Handy–Bessis bounds for the well 0.25 cosh 2x + 4 cosh x

A particle on the whole line has H = ½p² + V, with V = 0.25 cosh 2x + 4 cosh x and ħ = m = 1. Bound the lowest level, E₀.

Bounds, including derived ones, are rounded outwards (lower ones down, upper ones up). Widths and widening factors come from the printed numbers.

In z = eˣ the potential is 0.125z² + 2z + 2z⁻¹ + 0.125z⁻², and a prime is d/dx = z d/dz. The lowest state has no node, so μₜ = ∫zᵗψ dx are the moments of a positive measure. For a test function h, (H − E)h = R with
  R = −0.5h″ + (0.125z² + 2z + 2z⁻¹ + 0.125z⁻² − E)h.
At E = E₀, ∫Rψ dx = 0. Taking h = zᵗ for any integer t gives
  0.125μₜ₊₂ + 2μₜ₊₁ − [0.5t² + E]μₜ + 2μₜ₋₁ + 0.125μₜ₋₂ = 0
With μ₀ = 1 and μ₋ₜ = μₜ, in terms of E and μ₁,
  μ₂ = 4E − 16μ₁
  μ₃ = −16 − 64E + 259μ₁ + 8Eμ₁
  μ₄ = 255 + 1088E + 32E² − 4416μ₁ − 256Eμ₁
  μ₅ = −4656 − 19904E − 1024E² + 80235μ₁ + 6456Eμ₁ + 64E²μ₁
  μ₆ = 91072 + 391156E + 27136E² + 256E³ − 1570512μ₁ − 155136Eμ₁ − 3072E²μ₁

Their Hankel matrix must be positive, also when weighted by z. Where that fails, some h has R > 0, which the integral above forbids at E₀. At E = 4.8,
  h = z² − 8z + 21 − 8z⁻¹ + z⁻²
  h″ = 4z² − 8z − 8z⁻¹ + 4z⁻²
  R = 0.125z⁴ + z³ − 20.175z² + 85.4z − 132.55 + 85.4z⁻¹ − 20.175z⁻² + z⁻³ + 0.125z⁻⁴
R is positive for z > 0, with minimum 0.15 at z ≈ 1.00. As h > 0 too, the local energy E + R/h exceeds E, and E₀ > 4.8 (Barta).
At E = 5.37,
  h = z⁸ − 70z⁷ + 2100z⁶ − 35000z⁵ + 356000z⁴ − 2294000z³ + 9430000z² − 24060000z + 35066000 − 24060000z⁻¹ + 9430000z⁻² − 2294000z⁻³ + 356000z⁻⁴ − 35000z⁻⁵ + 2100z⁻⁶ − 70z⁻⁷ + z⁻⁸
  h″ = 64z⁸ − 3430z⁷ + 75600z⁶ − 875000z⁵ + 5696000z⁴ − 20646000z³ + 37720000z² − 24060000z − 24060000z⁻¹ + 37720000z⁻² − 20646000z⁻³ + 5696000z⁻⁴ − 875000z⁻⁵ + 75600z⁻⁶ − 3430z⁻⁷ + 64z⁻⁸
  R = 0.125z¹⁰ − 6.75z⁹ + 85.13z⁸ + 1917.9z⁷ − 74716.875z⁶ + 1054891.25z⁵ − 8238707.5z⁴ + 39201905z³ − 117779350z² + 226929950z − 282186920 + 226929950z⁻¹ − 117779350z⁻² + 39201905z⁻³ − 8238707.5z⁻⁴ + 1054891.25z⁻⁵ − 74716.875z⁻⁶ + 1917.9z⁻⁷ + 85.13z⁻⁸ − 6.75z⁻⁹ + 0.125z⁻¹⁰
R is positive for z > 0, with minimum 3200 at z ≈ 0.426 and 2.35. Also h > 0, so E₀ > 5.37.
At E = 6.7,
  h = z³ − 15z² + 82z − 164 + 82z⁻¹ − 15z⁻² + z⁻³
  h″ = 9z³ − 60z² + 82z + 82z⁻¹ − 60z⁻² + 9z⁻³
  R = 0.125z⁵ + 0.125z⁴ − 30.95z³ + 276z² − 938.025z + 1423.05 − 938.025z⁻¹ + 276z⁻² − 30.95z⁻³ + 0.125z⁻⁴ + 0.125z⁻⁵
R is positive for z > 0, with minimum 2.4 at z ≈ 0.432 and 2.31. Here h changes sign at z ≈ 0.330 and 3.03. Kept only where h < 0, so that hR < 0, the test function is a trial state of energy below E, so E₀ < 6.7.
At E = 5.7,
  h = z⁵ − 30z⁴ + 370z³ − 2300z² + 7600z − 12280 + 7600z⁻¹ − 2300z⁻² + 370z⁻³ − 30z⁻⁴ + z⁻⁵
  h″ = 25z⁵ − 480z⁴ + 3330z³ − 9200z² + 7600z + 7600z⁻¹ − 9200z⁻² + 3330z⁻³ − 480z⁻⁴ + 25z⁻⁵
  R = 0.125z⁷ − 1.75z⁶ − 31.95z⁵ + 865.5z⁴ − 7483.875z³ + 32111.25z² − 75283.75z + 99821 − 75283.75z⁻¹ + 32111.25z⁻² − 7483.875z⁻³ + 865.5z⁻⁴ − 31.95z⁻⁵ − 1.75z⁻⁶ + 0.125z⁻⁷
R is positive for z > 0, with minimum 14 at z ≈ 0.584 and 1.71. Here h changes sign at z ≈ 0.296 and 3.37, so E₀ < 5.7.
The table has the best bounds found as more moments are used, each with an exactly checked h. Diagonalization guides the search for E. The interval's width is relative to the first excitation energy, E₁ − E₀ ≈ 2.43.

moments | matrix size | E₀ | width | seconds
z⁻² to z² | 3 | ≥ 4.2 | — | 0.04
z⁻³ to z³ | 4 | ≥ 4.2 | — | 0.04
z⁻⁴ to z⁴ | 5 | ≥ 4.8 | — | 0.02
z⁻⁵ to z⁵ | 6 | [4.8, 6.4] | 0.66 | 0.03
z⁻⁶ to z⁶ | 7 | [5.18, 6.4] | 0.50 | 0.03
z⁻⁷ to z⁷ | 8 | [5.18, 5.62] | 0.18 | 0.04
z⁻⁸ to z⁸ | 9 | [5.33, 5.62] | 0.12 | 0.05
z⁻¹⁰ to z¹⁰ | 11 | [5.386, 5.48] | 0.039 | 0.05
z⁻¹² to z¹² | 13 | [5.405, 5.438] | 0.014 | 0.08
z⁻¹⁴ to z¹⁴ | 15 | [5.4129, 5.425] | 0.0050 | 0.1
z⁻¹⁶ to z¹⁶ | 17 | [5.4156, 5.4204] | 0.0020 | 0.2

With moments from z⁻¹⁰ to z¹⁰: leaving out the matrix weighted by z widens the interval to [4.3, 8.0], by a factor of 39.

Let E* be the lowest level for V = 0.25 cosh 2x + 2 cosh x. With test functions h,
  R = −0.5h″ + (0.125z² + z + z⁻¹ + 0.125z⁻² − E)h
  0.125μₜ₊₂ + μₜ₊₁ − [0.5t² + E]μₜ + μₜ₋₁ + 0.125μₜ₋₂ = 0
  μ₂ = 4E − 8μ₁
  μ₃ = −8 − 32E + 67μ₁ + 8Eμ₁
  μ₄ = 63 + 320E + 32E² − 672μ₁ − 128Eμ₁
At E = 3.08,
  h = z⁶ − 50z⁵ + 1000z⁴ − 10200z³ + 59000z² − 193400z + 328600 − 193400z⁻¹ + 59000z⁻² − 10200z⁻³ + 1000z⁻⁴ − 50z⁻⁵ + z⁻⁶
  h″ = 36z⁶ − 1250z⁵ + 16000z⁴ − 91800z³ + 236000z² − 193400z − 193400z⁻¹ + 236000z⁻² − 91800z⁻³ + 16000z⁻⁴ − 1250z⁻⁵ + 36z⁻⁶
  R = 0.125z⁸ − 5.25z⁷ + 53.92z⁶ + 505z⁵ − 13954.875z⁴ + 113134.75z³ − 462120z² + 1054522z − 1384138 + 1054522z⁻¹ − 462120z⁻² + 113134.75z⁻³ − 13954.875z⁻⁴ + 505z⁻⁵ + 53.92z⁻⁶ − 5.25z⁻⁷ + 0.125z⁻⁸
R is positive for z > 0, with minimum 130 at z ≈ 1.00. Also h > 0, so E* > 3.08.
At E = 3.24,
  h = z⁷ − 60z⁶ + 1500z⁵ − 20200z⁴ + 162000z³ − 797000z² + 2365000z − 3788000 + 2365000z⁻¹ − 797000z⁻² + 162000z⁻³ − 20200z⁻⁴ + 1500z⁻⁵ − 60z⁻⁶ + z⁻⁷
  h″ = 49z⁷ − 2160z⁶ + 37500z⁵ − 323200z⁴ + 1458000z³ − 3188000z² + 2365000z + 2365000z⁻¹ − 3188000z⁻² + 1458000z⁻³ − 323200z⁻⁴ + 37500z⁻⁵ − 2160z⁻⁶ + 49z⁻⁷
  R = 0.125z⁹ − 6.5z⁸ + 99.76z⁷ + 250.4z⁶ − 23619.875z⁵ + 290915.5z⁴ − 1775267.5z³ + 6227255z² − 13114225z + 16803870 − 13114225z⁻¹ + 6227255z⁻² − 1775267.5z⁻³ + 290915.5z⁻⁴ − 23619.875z⁻⁵ + 250.4z⁻⁶ + 99.76z⁻⁷ − 6.5z⁻⁸ + 0.125z⁻⁹
R is positive for z > 0, with minimum 950 at z ≈ 0.577 and 1.73. Here h changes sign at z ≈ 0.209 and 4.79, so E* < 3.24.
Moments from z⁻¹⁶ to z¹⁶ put E* in [3.1757, 3.1792], and E* − E₀ in [−2.2447, −2.2364].